Rydberg blockade on a 27-site patch of the triangular lattice, at detuning Δ = 3

27 atoms sit on a triangular grid of spacing 1 (dots are empty):
   1   2   3   4   5   .
 6   7   8   9  10  11
   .  12  13  14  15  16
17  18  19  20  21  22
  23  24  25  26  27   .
A radius of 1.9 blockades 106 pairs. No such pair may be doubly excited. In units of half the Rabi frequency, H = −Σ σˣᵢ − Δk on the allowed configurations, where k counts excited atoms and Δ = 3. Bound the lowest energy E₀.

Bounds, including those on Hψ/ψ, ⟨k⟩ and the cliques' levels, are rounded outwards (lower ones down, upper ones up). Widths come from the printed bounds.

Keeping the blockade only inside the cliques {1,2,6,7}, {3,8,9,13}, {4,10,11,14}, {5}, {12}, {15,16,21,22}, {17,18,23,24}, {19,20,25,26}, {27} enlarges the space, which can only lower the energy. Each clique is then a superatom whose drive grows as √size, with lowest level −(3 + √(9 + 4×4))/2 = −4 and −(3 + √(9 + 4×1))/2 > −3.303, so E₀ ≥ −6×4 − 3×3.303 = −33.909.

Off-diagonal elements are ≤ 0, so E₀ ≥ min Hψ/ψ for any ψ > 0 (Barta). The N(k) configurations with k excitations leave at most F(k) atoms free to be excited. Take ψ = 1.26ᵏ. Then Hψ/ψ (last column) is lowest for an excited set that leaves the most free:
k | N | such a set | its free atoms | F | −k/1.26 − 3k − 1.26F ≥
0 | 1 | {} | {1…27} | 27 | −34.02
1 | 27 | {1} | {3,4,5,9…27} | 22 | −31.52
2 | 245 | {5,16} | {1,2,3,6,7,8,12,13,14,17,18,19,20,23…27} | 18 | −30.27
3 | 940 | {5,16,27} | {1,2,3,6,7,8,12,13,14,17,18,19,23,24,25} | 15 | −30.29
4 | 1573 | {1,3,5,16} | {12,14,17,18,19,20,23…27} | 11 | −29.04
5 | 1090 | {1,3,5,16,27} | {12,14,17,18,19,23,24,25} | 8 | −29.05
6 | 328 | {1,3,5,14,16,27} | {12,17,18,23,24,25} | 6 | −30.33
7 | 64 | {1,3,5,14,16,25,27} | {12,17,23} | 3 | −30.34
8 | 11 | {1,3,5,12,14,16,23,25} | {27} | 1 | −31.61
9 | 1 | {1,3,5,12,14,16,23,25,27} | {} | 0 | −34.15
So this ψ gives E₀ ≥ −34.15. From above, ψ = 4.9ᵏ weights the rows by N×24.01ᵏ, mostly k = 6 (1.5%), k = 7 (7.0%), k = 8 (28.7%) and k = 9 (62.6%). The unrounded weights give ⟨k⟩ ≥ 8.520, so E₀ ≤ −(3 + 2/4.9)⟨k⟩ ≤ −29.03.

Now let ψ be any function of k. Barta gives E₀ ≥ −30.9 if every ratio r(k) = ψ(k+1)/ψ(k) has F(k)r(k) ≤ 30.9 − 3k − k/r(k−1). Rounding each down:
  r(0) = 30.9/27 → 1.144
  r(1) = (30.9 − 3 − 1/1.144)/22 → 1.228
  r(2) = (30.9 − 6 − 2/1.228)/18 → 1.292
  r(3) = (30.9 − 9 − 3/1.292)/15 → 1.305
  r(4) = (30.9 − 12 − 4/1.305)/11 → 1.439
  r(5) = (30.9 − 15 − 5/1.439)/8 → 1.553
  r(6) = (30.9 − 18 − 6/1.553)/6 → 1.506
  r(7) = (30.9 − 21 − 7/1.506)/3 → 1.75
  r(8) = (30.9 − 24 − 8/1.75)/1 → 2.328
and finally 30.9 − 27 − 9/2.328 ≈ 0.034 ≥ 0. This is a tridiagonal eigenproblem with squared off-diagonals (k+1)F(k) = 27, 44, 54, 60, 55, 48, 42, 24, 9. Rayleigh's upper bound replaces F(k) by its mean (k+1)N(k+1)/N(k), giving 27, 2²×245/27 ≈ 36.3, 3²×940/245 ≈ 34.5, 4²×1573/940 ≈ 26.8, 5²×1090/1573 ≈ 17.3, 6²×328/1090 ≈ 10.8, 7²×64/328 ≈ 9.56, 8²×11/64 ≈ 11.0, 9²×1/11 ≈ 7.36.

Barta's and Rayleigh's bounds, each optimized separately, with parameters counted after symmetry and widths relative to the 2.72988 that driving provably gains below −27:
  ψ(k), from the two tridiagonal eigenvalues (9 parameters): [−30.8925, −29.0797], 66%
  a factor per excited atom (16 parameters, 0.1 s): [−30.6603, −29.7297], 34%
  × a function of k (24 parameters, 0.2 s): [−29.8031, −29.7297], 2.7%
  × a factor per free atom (40 parameters, 1 s): [−29.7325, −29.7298], 0.099%
  × pair factors at distance 2 in the blockade graph (117 parameters, 32 s): [−29.73027, −29.72988], 0.014%
  eigenvector (all 4280 configurations): [−29.72989, −29.72988]

Eigenvectors also give E₀ ≥ −27.6837 at Δ = 2.75 and −31.8009 at 3.25. By concavity in Δ, the ground state's ⟨k⟩ lies between 4(29.72988 − 27.6837) = 8.18472 and 4(31.8009 − 29.72988) = 8.28408. So a measurement finds the one maximum independent set with probability ≥ ⟨k⟩ − 8 ≥ 0.18472 (numerically 0.45).